Free energy of a spin-1 Heisenberg cluster of five sites

Quantum spins a, b, c, d, e of size 1 have H = ΣJ S·S′ = a·b + a·d + a·e + b·c + c·d + d·e. With ħ and Boltzmann's constant 1, bound F = −T ln Z at T = 2.

Bounds are rounded outwards (lower ones down, upper ones up), and the gaps between them come from the printed numbers.

There are 3⁵ = 243 states. With X = S(S + 1) = 2, the means mₙ of Hⁿ over them are m₁ = 0, m₂ = ΣJ²XX′/3 = (6×2²)/3 = 8 and, with one triangle, ade, m₃ = (2/3)ΣΠ(JX) − ΣJ³XX′/6 = (2/3)(8) − 24/6 = 4/3. Exact integer traces give the next ones as 1520/9, 60, 43840/9, 164332/81.

Adding angular momenta, b·(a + c) ≥ −3, (a·d + a·e + d·e) ≥ −3 and c·d ≥ −2, so H ≥ −8. Parallel spins give the ceiling 6.

Z/243 is the mean over the spectrum of φ(x) = exp(−(1/2)x), whose derivatives alternate in sign. A Gauss, Radau or Lobatto rule replaces the spectrum by a few weighted nodes with the same first K moments. It fixes none, one or both of those two ends as nodes, and the others are the roots of an orthogonal polynomial. By Hermite's remainder it overestimates Z if it has a node at −8, and otherwise underestimates it.
K = 2: Radau gives (1/9) φ(−8) + (8/9) φ(1) ≈ 6.066 + 0.539, so F ≥ −14.762.
   Radau gives (9/11) φ(−4/3) + (2/11) φ(6) ≈ 1.594 + 0.009, so F ≤ −11.929.
K = 3: Lobatto gives (81/1589) φ(−8) + 0.82171 φ(−13/30) + (172/1351) φ(6) ≈ 2.783 + 1.021 + 0.006, so F ≥ −13.662.
   Gauss, from the roots of 6x² − x − 48, gives 0.5147 φ((1 − √1153)/12) + 0.4853 φ((1 + √1153)/12) ≈ 2.032 + 0.113, so F ≤ −12.512.
K = 4: Radau, from the roots of 258x² − 514x − 1593, gives 0.024749 φ(−8) + 0.63209 φ(−1.681) + 0.34316 φ(3.673) ≈ 1.351 + 1.465 + 0.055, so F ≥ −13.096.
   Radau, from the roots of 81x² + 222x − 334, gives 0.3009 φ((−37 − 25√7)/27) + 0.6189 φ((−37 + 25√7)/27) + (157/1957) φ(6) ≈ 2.032 + 0.361 + 0.004, so F ≤ −12.734.
K = 5: Lobatto, from the roots of 41499x² + 48948x − 199195, gives 0.012101 φ(−8) + 0.40885 φ(−2.8586) + 0.5112 φ(1.679) + 0.06787 φ(6) ≈ 0.6607 + 1.7073 + 0.2208 + 0.0034, so F ≥ −12.892.
   Gauss, from the roots of 4239x³ − 858x² − 89347x + 1212, gives 0.1946 φ(−4.498) + 0.6204 φ(0.01356) + 0.1850 φ(4.687) ≈ 1.844 + 0.616 + 0.018, so F ≤ −12.801.
K = 6: Radau, from the roots of x³ − 2.2018x² − 17.094x + 12.631, gives 0.007249 φ(−8) + 0.29005 φ(−3.5726) + 0.5646 φ(0.6962) + 0.1381 φ(5.078) ≈ 0.3958 + 1.7308 + 0.3986 + 0.0109, so F ≥ −12.848.
   Radau, from the roots of x³ + 3.8595x² − 9.9447x − 16.463, gives 0.1124 φ(−5.167) + 0.4948 φ(−1.247) + 0.3363 φ(2.555) + 0.05648 φ(6) ≈ 1.489 + 0.923 + 0.094 + 0.003, so F ≤ −12.825.

Twenty traces took 0.02 s. Gaps are relative to −T ln 243 − F, which is 1.85 at the last row's midpoint.
K | F ≥ | F ≤ | gap
6 | −12.848 | −12.825 | 1.2%
7 | −12.8338 | −12.8299 | 0.21%
8 | −12.83181 | −12.83109 | 0.039%
9 | −12.831323 | −12.831227 | 0.0052%
10 | −12.831276 | −12.831260 | 0.00086%
11 | −12.8312648 | −12.8312632 | 8.6×10⁻⁵%
For the lower bound at K = 6, the bond-by-bond floor −12 gives −12.882, and the floor −6.63 from a certified diagonalization gives −12.839.

The susceptibility has χT = tr M²e^(−H/T)/Z, with M = ΣSᶻ. The same rules bound that trace, on the spectrum weighted by M², and it is divided by the opposite bound on Z. The mean of M² over all states is ΣX/3 = 10/3, that of M²H is (2/9)ΣJXX′ = 16/3, and higher powers of H give 104/3, 3448/27, 7624/9, 954616/243. With K = 12:
T | F ≥ | F ≤ | χT ≥ | χT ≤
8 | −44.440 | −44.439 | 2.729 | 2.730
4 | −22.945 | −22.944 | 2.246 | 2.247
2 | −12.832 | −12.831 | 1.570 | 1.571
1 | −8.652 | −8.651 | 0.916 | 0.917
1/2 | −7.26 | −7.22 | 0.49 | 0.60